Raising a lower bound one operator at a time: the π electrons of acrylic acid with its C2–C3 bond stretched to 2.10 Å

Acrylic acid (C₃H₄O₂, SMILES C=CC(=O)O, with its heavy atoms numbered from the left), with its C2–C3 bond stretched from 1.48 to 2.10 Å. Bond lengths in Å: C1–C2 1.32; C3–O4 1.20. We keep 6 electrons in 5 atom-centred combinations of RHF/6-31G* orbitals, and freeze the other 32. They are 1 = p(C1), 2 = p(C2), 3 = p(C3), 4 = p(O4), 5 = p(O5).

Let a_p and b_p remove an up and a down electron from orbital p, and E_pq = a_p†a_q + b_p†b_q. Then H = Σ h_pq E_pq + ½ Σ (pq|rs) (E_pq E_rs − δ_qr E_ps) is defined by these rounded integrals, with h_pq = h_qp and (pq|rs) = (qp|rs) = (rs|pq). Any others are set to zero. That can drop small repulsion integrals, apart from their mean field, which we add to h. With that and the rounding, this H is only a model of the active space. Energies are in millihartree.
h11 = −1267, h22 = −1455, h33 = −1854, h44 = −1918, h55 = −2108, h12 = −145, h13 = 3, h14 = −2, h23 = −29, h24 = 7, h25 = 3, h34 = −159, h35 = −117, h45 = 3
(11|11) = 610, (11|22) = 337, (11|33) = 170, (11|44) = 148, (11|55) = 128, (22|22) = 614, (22|33) = 236, (22|44) = 173, (22|55) = 178, (33|33) = 653, (33|44) = 383, (33|55) = 348, (44|44) = 812, (44|55) = 231, (55|55) = 791
(12|12) = 7, (34|34) = 7, (35|35) = 5
(11|12) = −11, (11|35) = −2, (22|12) = −11, (22|23) = −4, (22|24) = 3, (22|25) = 2, (22|34) = −3, (33|12) = −2, (33|23) = −7, (33|34) = −4, (33|35) = −6, (44|23) = −4, (44|34) = −10, (44|35) = −7, (44|45) = 7, (55|12) = −2, (55|23) = −2, (55|34) = −6, (55|35) = −6, (55|45) = 8

E₀ is the lowest energy of this finite-basis H for 6 electrons with total spin 0. ⟨H⟩ is linear in the moments γ_pq = ⟨E_pq⟩ and Γ(pq|rs) = ⟨E_pq E_rs⟩ − δ_qr γ_ps, the spin-free one- and two-electron reduced density matrices (RDMs). As H is real, we can take the state to be real, with γ_pq = γ_qp and Γ(pq|rs) = Γ(rs|pq) = Γ(qp|sr). Minimizing ⟨H⟩ over all values of the moments that meet a chosen set of necessary conditions is a semidefinite program, and gives a lower bound (the variational 2-RDM method, or bootstrap).

Our operators are the excitations E_pq, the triplet excitations M_pq = √6 b_p†a_q, the singlet pairs S_pq = b_q a_p + b_p a_q, the triplet pairs T_pq = √6 a_q a_p, the hole pairs S† and T†, and c_p = √2 a_p and c†. The square roots only clear fractions. Averaging a state over all directions of its spin leaves γ and Γ unchanged, so we always do so, for trial states too. Then γ and Γ determine the averages of our operators' products. Normal ordering gives
⟨M_pq†M_rs⟩ = 3δ_pr γ_qs − Γ(qp|rs) − 2Γ(qs|rp)
⟨S_pq†S_rs⟩ = Γ(pr|qs) + Γ(ps|qr)
⟨T_pq†T_rs⟩ = Γ(pr|qs) − Γ(ps|qr)
For holes, add 2δ_pq w_rs + 2δ_rs w_pq − δ_ps w_rq − δ_rq w_ps to each Γ(pq|rs), where w = δ − γ.

The N-representability conditions that we impose are:
- Sum rules, two for the number of electrons and one for the total spin: Σ γ_pp = 6, Σ_r Γ(pq|rr) = 5γ_pq and Σ_r Γ(pr|rq) = −γ_pq.
- Box bounds: 0 ≤ γ_pp ≤ 2, 0 ≤ Γ(pp|qq) ≤ 4, and any other γ is within ±1 and Γ within ±2.
- ⟨A†A⟩ ≥ 0 for each single operator A above.
- The square O†O has ⟨O†O⟩ ≥ 0 for every real combination O of the operators in a chosen basis, so that their moment matrix ⟨A†B⟩ is positive semidefinite. It has a block for each type of operator, and the constant 1 counts as type E. Complete blocks give the P (S, T), Q (S†, T†) and G (E, M) conditions.

This H is small enough to diagonalize, so we do that first. To make a trial state, we take the main kets of the exact lowest state, and optimize and round their amplitudes. This trial state, which we don't normalize, gives an upper bound. In its kets, pq creates the singlet pair a_p†b_q† + a_q†b_p†, and pp creates a_p†b_p†.
ψ = 200|12 44 55⟩ + 161|12 34 55⟩ + 141|22 44 55⟩ + 124|11 44 55⟩ + 109|22 34 55⟩ + 105|11 34 55⟩ + 69|12 35 44⟩ + 58|12 33 55⟩ − 51|12 33 45⟩ + 48|22 35 44⟩ + 44|11 35 44⟩ + 39|11 33 55⟩ + 38|22 33 55⟩ − 34|11 33 45⟩ − 34|22 33 45⟩ + 19|13 44 55⟩ + 15|23 44 55⟩ − 13|14 33 55⟩ + 12|12 33 44⟩ − 10|24 33 55⟩ + 8|11 33 44⟩ + 8|22 33 44⟩ − 6|14 22 55⟩ − 6|15 33 44⟩ + 4|11 24 55⟩ − 4|25 33 44⟩ − 2|11 23 45⟩ + 2|13 22 45⟩ − 2|15 22 44⟩
Its energy is U ≈ −7254.222, and its correlation energy, counted from the determinant of its most occupied natural orbitals, is 50. The orbitals hold 0.98, 1.02, 0.72, 1.42 and 1.86 electrons. By the gap we mean U minus the lower bound, and by a gain or loss a rise or fall of the lower bound. We also solve with complete blocks beforehand, and use that bound and E₀ to judge our progress and decide when to stop.

We start from 79 operators, and add 3 by a quick search that, after each solve, takes the candidate with the highest estimated gain per operator. That gives this basis:
Complete blocks: c, c†
Block E: all but E15, E25, E35, E45, E51, E52, E53 and E54
Block M: all but M15, M25, M45, M51 and M52
Block S: all but S15, S25, S35 and S45
Block S†: all but S15†, S25†, S35† and S45†
Block T: all but T15, T25, T35 and T45
Block T†: all but T15†, T25†, T35† and T45†
The bound is then −7270.47.

At each step we look for single operators or small groups that would rule out the current minimizer, and shortlist them, mainly by cheap estimates that use ψ. We try each candidate by solving again, and keep the one that raises the bound most per operator. Those that we show or work through are picked afterwards: the winner, and a sample that favours large gains and violations. Choices are made before rounding, and ties or very near ties are broken arbitrarily. Gains, losses and computed bounds follow from the rounded gaps, so a very small gain or loss shows as zero. Moments, matrix entries, weights and other diagnostics are each rounded from unrounded values, so they can disagree in the last digits, or show as zero when small. Numbers are computed in floating point unless they are called proved. Proved bounds are rounded outwards, and the windows between them come from the printed numbers, as do percentages. By the minimizer we mean the optimal moments, taken near their analytic centre if they aren't unique.

The dual solution is a certificate: it writes ⟨H⟩ as the bound plus nonnegative terms, such as weighted squares. A term's slack is its value in ψ, so the slacks add up to the gap and show where the bound, or ψ, falls short. In a tight certificate, an operator's square can therefore have a large weight only if the operator nearly annihilates ψ. A certificate's split into squares isn't unique, so squares that we quote in different places can come from different splits. In tables, O combines the new operators, and perhaps some already in the basis, so that its square has a negative average at the minimizer.

Step 1. The gap is 16.25. We try 32 candidates, and show 9.
The off-diagonal moments that lower the minimizer's energy most, relative to ψ, are Γ(22|25) = −2 (0.00 in ψ; coefficient 4 in ⟨H⟩, counting every term with this moment), Γ(11|35) = 2 (0.40 in ψ; coefficient −4 in ⟨H⟩) and γ23 = 0.083 (0.072 in ψ; coefficient −58 in ⟨H⟩).
add | O | ⟨O†O⟩ | in ψ | gain
E25 | E22 + E25 − 0.6 E55 | −4.2 | 1.3 | 10.85
E25, E52, E53 | E22 + 0.9 E52 + 0.6 E25 + 0.5 E53 | −5.4 | 2.2 | 14.62
E35 | E11 − E35 − 0.7 E22 | −3.3 | 2.1 | 5.92
E52 | E52 + 0.7 E22 | −2.1 | 0.73 | 10.31
M15 | M12 + 0.9 M15 + 0.7 M13 | −2.6 | 4.8 | 0.00
M25 | M22 − 0.9 M25 | −6.3 | 4.4 | 10.05
M52 | M52 − 0.9 M22 | −8.9 | 1.9 | 10.87
S25 | S22 + S25 | −6.4 | 1.6 | 7.44
S25† | S25† + 0.9 S22† | −6.6 | 0.58 | 14.23
We keep S25†, which puts a singlet pair into p(C2) and p(O5). The operator S25† + 0.3 S23† puts an electron into the bonding combination of p(O5) and p(C3), φ5 + 0.3φ3 (where φ_p is orbital p), which already holds 2.00 electrons. So its square averages to only 0.0016 in ψ, against 0.067 for S25† alone. The new certificate has S25† in the square of S25† + 0.33 S23† + 0.08 S22† + 0.06 S34† + …, with weight 12, and its cross terms with S25† supply all of the coefficient 4 of Γ(22|25) in ⟨H⟩.

If a square averages to −v at the minimizer, forcing it up to zero should raise the bound by about kv²/2, where k is its stiffness. A new operator often gains more than that, since it allows other squares too. One extra solve gives the stiffness of every square: 1/k = gᵀ(∇²Φ)⁻¹g, where g is the gradient of that average with respect to the independent moments, and Φ = −μ Σ log det is the interior-point solver's barrier, summed over the blocks and scalar inequalities, at the central path's point with μ = gap/200. These estimates can be a poor guide, so we leave them out at steps where box bounds account for much of the gap.

Step 2. The gap is 2.023. We try 29 candidates, and show 12.
Terms with most slack, taking at most one from each block: the square of S34 − 0.86 S33 − 0.53 S44 + 0.22 S23 + … with weight 30 has 0.5; the square of M53 + 0.84 M33 + 0.64 M11 + 0.62 M22 + … with weight 52 has 0.37; the square of E11 + 0.58 E22 + 0.14 E21 − 1.66 + … with weight 301 has 0.29.
(a) The minimizer has γ35 = 0.420 (0.414 in ψ; coefficient −234 in ⟨H⟩) and Γ(33|45) = −0.339 (−0.331 in ψ; coefficient 0 in ⟨H⟩). For A = M53, B = M43, C = M55 and D = M45,
⟨A†A⟩ = 3γ33 − 2Γ(33|55) − Γ(35|53) = 0.149
⟨A†B⟩ = −2Γ(33|45) − Γ(34|53) = 0.200, ⟨B†B⟩ = 3γ33 − 2Γ(33|44) − Γ(34|43) = 0.327
⟨A†C⟩ = 3γ35 − 3Γ(35|55) = 0.043, ⟨B†C⟩ = −Γ(34|55) − 2Γ(35|54) = 0.196, ⟨C†C⟩ = 3γ55 − 3Γ(55|55) = 0.417
⟨A†D⟩ = −3Γ(35|45) = 0.092, ⟨B†D⟩ = 3γ35 − Γ(34|45) − 2Γ(35|44) = 0.452, ⟨C†D⟩ = −3Γ(45|55) = 0.792, ⟨D†D⟩ = 3γ55 − 2Γ(44|55) − Γ(45|54) = 1.593
So O = A − 0.9B − 0.6C + 0.5D has ⟨O†O⟩ = −0.028, against 0.0033 in ψ.
Adding M45 would give the enlarged matrix the lowest eigenvalue −0.024, whose eigenvector's square has stiffness 90, which suggests a gain of 0.026. It gains 0.809.
(b) The minimizer has Γ(12|53) = 0.00 (0.38 in ψ; coefficient 0 in ⟨H⟩). For A = M52, B = M32 and C = M31,
⟨A†A⟩ = 3γ22 − 2Γ(22|55) − Γ(25|52) = 0.21
⟨A†B⟩ = −2Γ(22|35) − Γ(23|52) = −0.65, ⟨B†B⟩ = 3γ22 − 2Γ(22|33) − Γ(23|32) = 1.96
⟨A†C⟩ = −2Γ(12|53) − Γ(13|52) = 0.00, ⟨B†C⟩ = 3γ12 − 2Γ(12|33) − Γ(13|32) = 1.85, ⟨C†C⟩ = 3γ11 − 2Γ(11|33) − Γ(13|31) = 1.85
So O = A + 0.9B − 0.7C has ⟨O†O⟩ = −0.80, against 0.14 in ψ.
Adding M52 would give eigenvalue −0.44 and stiffness 0.0059, so we expect 0.001. It gains 0.094.
Gains from other candidates: E52 → 0.007; E54 → 0.034; M15 → 0.069; S15 → 0.000; S25 → 0.198; S35 → 0.058; S45 → 0.000; S45† → 0.091; T15 and T25 → 0.002; T15† → 0.008.
We keep M45, which moves an electron from p(O5) to p(O4) and flips its spin. The operator M45 + 0.7 M35 puts an electron into the bonding combination of p(O4) and p(C3), φ4 + 0.7φ3, which already holds 1.96 electrons. So its square averages to only 0.19 in ψ, against 1.6 for M45 alone. The new certificate has M45 in the square of M43 − 0.72 M54 − 0.46 M45 − 0.19 M35 + …, with weight 43, and its cross terms with M45 supply −118 of the coefficient −234 of γ35 in ⟨H⟩.

Step 3. The gap is 1.214. We try 28 candidates, and show 8.
(a) The minimizer has Γ(14|45) = 0.006 (0.033 in ψ; coefficient 0 in ⟨H⟩) and Γ(12|44) = 1.27 (1.31 in ψ; coefficient 0 in ⟨H⟩). For A = S45†, B = S14†, C = S24† and D = S33†,
⟨A†A⟩ = 2 − γ44 − γ55 + Γ(44|55) + Γ(45|54) = 0.092
⟨A†B⟩ = −γ15 + Γ(14|45) + Γ(15|44) = 0.004, ⟨B†B⟩ = 2 − γ11 − γ44 + Γ(11|44) + Γ(14|41) = 0.307
⟨A†C⟩ = −γ25 + Γ(24|45) + Γ(25|44) = 0.004, ⟨B†C⟩ = −γ12 + Γ(12|44) + Γ(14|42) = −0.280, ⟨C†C⟩ = 2 − γ22 − γ44 + Γ(22|44) + Γ(24|42) = 0.281
⟨A†D⟩ = 2Γ(34|35) = 0.364, ⟨B†D⟩ = 2Γ(13|43) = 0.048, ⟨C†D⟩ = 2Γ(23|43) = 0.067, ⟨D†D⟩ = 4 − 4γ33 + 2Γ(33|33) = 1.43
So O = A + 0.5B + 0.5C − 0.3D has ⟨O†O⟩ = −0.017, against 0.012 in ψ.
Adding S45† would give eigenvalue −0.013 and stiffness 0.0090, so we expect less than 0.001. It gains 0.038.
(b) The minimizer has Γ(12|53) = 0.00 (0.38 in ψ; coefficient 0 in ⟨H⟩). For A = M52, B = M32 and C = M31,
⟨A†A⟩ = 3γ22 − 2Γ(22|55) − Γ(25|52) = 0.21
⟨A†B⟩ = −2Γ(22|35) − Γ(23|52) = −0.65, ⟨B†B⟩ = 3γ22 − 2Γ(22|33) − Γ(23|32) = 1.97
⟨A†C⟩ = −2Γ(12|53) − Γ(13|52) = −0.01, ⟨B†C⟩ = 3γ12 − 2Γ(12|33) − Γ(13|32) = 1.85, ⟨C†C⟩ = 3γ11 − 2Γ(11|33) − Γ(13|31) = 1.86
So O = A + 0.9B − 0.7C has ⟨O†O⟩ = −0.77, against 0.14 in ψ.
Adding M52 would give eigenvalue −0.43 and stiffness 0.0036, so we expect less than 0.001. It gains 0.191.
Gains from other candidates: E35 → 0.109; E45 → 0.125; E52 → 0.001; S15 and S25 → 0.143; S25 → 0.143; T15† → 0.006.
We keep M52, which moves an electron from p(C2) to p(O5) and flips its spin. To see why M52 and M32 go together, note that M52|12 35 44⟩ = −M32|12 44 55⟩. These kets have amplitudes 69 and 200 in ψ, so they cancel in M52 + 0.34 M32. Its square averages to 0.0045 in ψ, against 0.21 for M52 alone. The new certificate has M52 in the square of M53 − 0.71 M54 − 0.35 M52 − 0.07 M32 + …, with weight 16, and its cross terms with M52 supply −35 of the coefficient −58 of γ23 in ⟨H⟩.

Step 4. The gap is 1.023. We try 27 candidates, and show 10.
Slack in each block or other part of the certificate, leaving out any that rounds to zero: E 0.48, M 0.26, S 0.11, S† 0.15, T† 0.02.
Terms with most slack: the square of E11 + 0.38 E22 − 0.21 E12 − 1.34 + … with weight 339 has 0.29; the square of S34 − 0.83 S33 − 0.53 S44 + 0.15 S23 + … with weight 6.1 has 0.10.
Off the diagonal, the energy is lowered most by γ23 = 0.083 (0.072 in ψ; coefficient −58 in ⟨H⟩), γ35 = 0.4154 (0.4140 in ψ; coefficient −234 in ⟨H⟩) and Γ(12|55) = 1.79 (1.71 in ψ; coefficient −4 in ⟨H⟩).
The minimizer has Γ(23|44) = 0.126 (0.114 in ψ; coefficient −8 in ⟨H⟩) and Γ(24|43) = −0.082 (−0.074 in ψ; coefficient 0 in ⟨H⟩). For A = T34, B = T45, C = T24 and D = T14,
⟨A†A⟩ = Γ(33|44) − Γ(34|43) = 0.4234
⟨A†B⟩ = Γ(34|45) − Γ(35|44) = −1.2441, ⟨B†B⟩ = Γ(44|55) − Γ(45|54) = 3.852
⟨A†C⟩ = Γ(23|44) − Γ(24|43) = 0.2072, ⟨B†C⟩ = Γ(24|45) − Γ(25|44) = 0.053, ⟨C†C⟩ = Γ(22|44) − Γ(24|42) = 2.21
⟨A†D⟩ = Γ(13|44) − Γ(14|43) = 0.165, ⟨B†D⟩ = Γ(14|45) − Γ(15|44) = −0.004, ⟨C†D⟩ = Γ(12|44) − Γ(14|42) = 1.90, ⟨D†D⟩ = Γ(11|44) − Γ(14|41) = 2.03
So O = A + 0.33B − 0.16C + 0.07D has ⟨O†O⟩ = −0.0032, against 0.0095 in ψ.
Adding T45 would give eigenvalue −0.0043 and stiffness 0.053, so we expect less than 0.001. It gains 0.005.
Other candidates:
add | lowest eigenvector of the enlarged matrix | eigenvalue −v | eigenvector's square in ψ | k | kv²/2 | gain
E35 | 0.6 E55 − 0.4 E33 − 0.4 E44 + 0.3 E35 + … | −0.066 | 0.058 | 10 | 0.022 | 0.223
E45 | 0.6 E55 − 0.4 E45 − 0.4 E44 − 0.3 E33 + … | −0.054 | 0.058 | 0.11 | <0.001 | 0.341
E54 | 0.9 E54 + 0.3 E14 + 0.3 E34 + 0.2 E24 + … | −0.017 | 0.011 | 0.020 | <0.001 | 0.082
M25 | 0.5 M23 − 0.4 M13 + 0.3 M14 − 0.3 M25 + … | −0.065 | 0.086 | 15 | 0.032 | 0.059
M51 | 0.7 M51 + 0.5 M52 + 0.2 M11 − 0.2 M44 + … | −0.16 | 0.007 | 0.0048 | <0.001 | 0.141
S15 | 0.5 S22 − 0.4 S13 − 0.4 S12 + 0.3 S15 + … | −0.020 | 0.023 | 1.6 | <0.001 | 0.062
S25 | 0.5 S22 − 0.4 S12 − 0.4 S13 + 0.3 S25 + … | −0.030 | 0.023 | 120 | 0.054 | 0.075
T25, T35, T45 | 0.5 T13 + 0.4 T23 + 0.4 T12 − 0.3 T25 + … | −0.020 | 0.11 | 0.012 | <0.001 | 0.019
T25† | 0.7 T12† − 0.7 T25† − 0.2 T23† + 0.1 T13† + … | −0.10 | 0.002 | 7.9 | 0.040 | 0.057
We keep E45, which moves an electron from p(O5) to p(O4).

Step 5. The gap is 0.682. We try 27 candidates, and show 8.
Slack by part: E 0.31, M 0.25, S 0.01, S† 0.10, T† 0.01.
Off the diagonal, the energy is lowered most by γ23 = 0.082 (0.072 in ψ; coefficient −58 in ⟨H⟩), γ35 = 0.4147 (0.4140 in ψ; coefficient −234 in ⟨H⟩), Γ(23|44) = 0.126 (0.114 in ψ; coefficient −8 in ⟨H⟩) and Γ(22|23) = 0.038 (0.029 in ψ; coefficient −8 in ⟨H⟩).
add | eigenvector | −v | in ψ | k | kv²/2 | gain
E52 | 0.7 E52 − 0.4 E11 + 0.3 E33 − 0.3 E22 + … | −0.027 | 0.0036 | 0.50 | <0.001 | 0.090
E54 | 0.8 E54 − 0.4 E13 + 0.3 E14 − 0.3 E23 + … | −0.019 | 0.0054 | 38 | 0.007 | 0.071
M51 | 0.7 M51 + 0.3 M11 − 0.3 M33 + 0.3 M43 + … | −0.087 | 0.0034 | 0.0015 | <0.001 | 0.096
S25 | 0.7 S22 − 0.5 S12 − 0.3 S23 + 0.2 S25 + … | −0.011 | 0.0078 | 270 | 0.016 | 0.030
S35 | 0.6 S22 − 0.5 S33 − 0.4 S12 + 0.4 S35 + … | −0.013 | 0.0025 | 0.052 | <0.001 | 0.004
S15† | 0.7 S15† − 0.5 S22† − 0.3 S25† − 0.2 S12† + … | −0.0080 | 0.0013 | 0.0062 | <0.001 | 0.053
S35† | 0.7 S35† + 0.5 S22† − 0.2 S11† + 0.2 S33† + … | −0.014 | 0.0019 | 0.0035 | <0.001 | 0.045
T25† | 0.7 T12† − 0.7 T25† − 0.2 T23† + 0.06 T13† + … | −0.080 | 0.0018 | 8.3 | 0.027 | 0.030
We keep M51, which moves an electron from p(C1) to p(O5) and flips its spin. The operator M51 + 0.3 M31 puts an electron into the bonding combination of p(O5) and p(C3), φ5 + 0.3φ3, which already holds 2.00 electrons. So its square averages to only 0.0047 in ψ, against 0.20 for M51 alone. The new certificate has M51 in the square of M51 + 0.55 M53 + 0.55 M12 + 0.35 M31 + 0.05 M52 + …, with weight 4.3, and its cross terms with M51 supply −0.78 of the coefficient −4 of Γ(12|55) in ⟨H⟩.

Step 6. The gap is 0.586. We try 23 candidates.
Terms with most slack: the square of E11 − 0.3 E44 + 0.26 E21 − 0.93 + … with weight 262 has 0.13; the square of M43 − 0.77 M44 − 0.48 M11 − 0.43 M22 + … with weight 63 has 0.06; the square of S34† + 0.78 S33† + 0.16 S25† + 0.12 S23† + … with weight 43 has 0.030.
As a check, we then solve for each operator not yet in block E, with these gains: E15 → 0.018; E25 → 0.034; E35 → 0.079; E51 → 0.022; E52 → 0.024; E53 → 0.022; E54 → 0.062.
And for each not yet in block M: M15 → 0.041; M25 → 0.017.
And for each not yet in block S: S15 → 0.018; S25 → 0.021; S35 → 0.006; S45 → 0.004.
And for each not yet in block S†: S15† → 0.015; S35† → 0.035; S45† → 0.015.
And for each not yet in block T: T15 → 0.000; T25 → 0.000; T35 → 0.001; T45 → 0.000.
And for each not yet in block T†: T15† → 0.022; T25† → 0.015; T35† → 0.004; T45† → 0.004.
The best of these is also the best of our candidates. We keep E35, which moves an electron from p(O5) to p(C3). The operator E35 + 1.5 E45 puts an electron into the bonding combination of p(C3) and p(O4), φ3 + 1.5φ4, which already holds 1.96 electrons. So its square averages to only 0.13 in ψ, against 1.4 for E35 alone. The new certificate has E35 in the square of E43 + 0.84 E33 − 0.78 E44 − 0.31 E45 − 0.24 E35 + …, with weight 53.

With 6 operators added, the bound is −7254.729 and the gap is 0.507. We stop here, because little is left to gain in this way.

To judge what completing one block would gain, we can add up kv²/2 over the negative eigenvectors that it would have at the last minimizer:
block | lowest eigenvalue | Σ kv²/2 | gain
E | −0.025 | 0.037 | 0.244
M | −0.017 | 0.008 | 0.055
S | −0.012 | 0.010 | 0.057
S† | −0.019 | 0.011 | 0.117
T | −0.010 | 0.004 | 0.008
T† | −0.047 | 0.011 | 0.130
Completing every block, which gives all of P, Q and G, would leave a gap of 0.217. Adding the T1 and T2 conditions as well, ⟨O†O + OO†⟩ ≥ 0 for every cubic O, would leave 0.099.

To see which of the first 5 choices still matter, we take each out of the final basis in turn:
operators | gain when added | loss if removed now
S25† | 14.23 | 0.056
M45 | 0.809 | 0.706
M52 | 0.191 | 0.473
E45 | 0.341 | 0.195
M51 | 0.096 | 0.117

Call an orbital full if it holds over 1.5 electrons in ψ, empty if under 0.5, and otherwise half-full. This is what the bound loses when a whole class of operators is taken out of the basis, leaving aside the constant and any linear operators:
block | takes electrons from | puts them into | operators | loss
E | half-full | half-full | 16 | 15.60
E | full | half-full | 2 | 0.375
E | full | full | 1 | 0.000
M | half-full | half-full | 16 | 7.39
M | full | half-full | 2 | 3.75
M | half-full | full | 4 | 4.23
M | full | full | 1 | 0.000
S | half-full, half-full | – | 10 | 0.122
S | full, full | – | 1 | 0.001
S† | – | half-full, half-full | 10 | 1.808
S† | – | full, half-full | 1 | 0.056
S† | – | full, full | 1 | 1.324
T | half-full, half-full | – | 6 | 0.000
T† | – | half-full, half-full | 6 | 0.018

A cheaper search takes the candidate with the highest score per operator at each step, without trying the others. Let −v be the lowest eigenvalue that the candidate's block would have at the minimizer, and s the average in ψ of that eigenvector's square. To offset the factors √6, we divide the violations in blocks M, T and T† by 3 before comparing them. From the same start, each score picks up to 6 operators, and stops sooner if it finds no candidate that fits. These are its picks, and the gap after each:
By the violation v: S25† → 2.023; E53 → 1.894; E54 → 1.858; E35 → 1.418; E51 → 1.348; S45† → 1.184.
By the relative violation v/(v + s): M51 → 9.85; S25† → 1.959; S45† → 1.820; S15† → 1.638; M45 → 0.953; T15† → 0.930.
By their product v²/(v + s): S25† → 2.023; E53 → 1.894; E54 → 1.858; S15† → 1.712; E52 → 1.485; S35† → 0.928.
The search above left 0.507 after 6 operators.

The sum-of-squares certificate for the conditions that we chose, rounded to rational numbers and verified in exact arithmetic, proves E₀ ≥ −7254.730. These are some of its main squares:
weight | operator | slack
342 | E11 + 0.44 E22 + 0.19 E21 − 1.2 + … | 0.12
202 | E22 − 0.34 E21 + 0.32 E12 − 0.73 + … | 0.07
105 | M54 + 0.33 M34 + 0.17 M45 + 0.13 M35 + … | 0.03
95 | M44 + 0.65 M33 + 0.56 M11 + 0.53 M22 + … | 0.06
56 | E43 − 0.82 E44 + 0.79 E33 − 0.32 E45 + … | 0.03
16 | M11 + 0.55 M21 + 0.42 M22 − 0.34 M12 + … | 0.02
The sum E11 + E22 counts the electrons in p(C1) and p(C2) together, and that number fluctuates much less than its parts: its variance is 0.0061 in ψ, against 0.31 for E11 alone.

With the trial state, we have proved −7254.730 ≤ E₀ ≤ −7254.222, a window of 0.508, or 1.0% of ψ's correlation energy. Our earlier diagonalization gave E₀ ≈ −7254.321, so the lower bound is off by 0.409 and the upper by 0.099.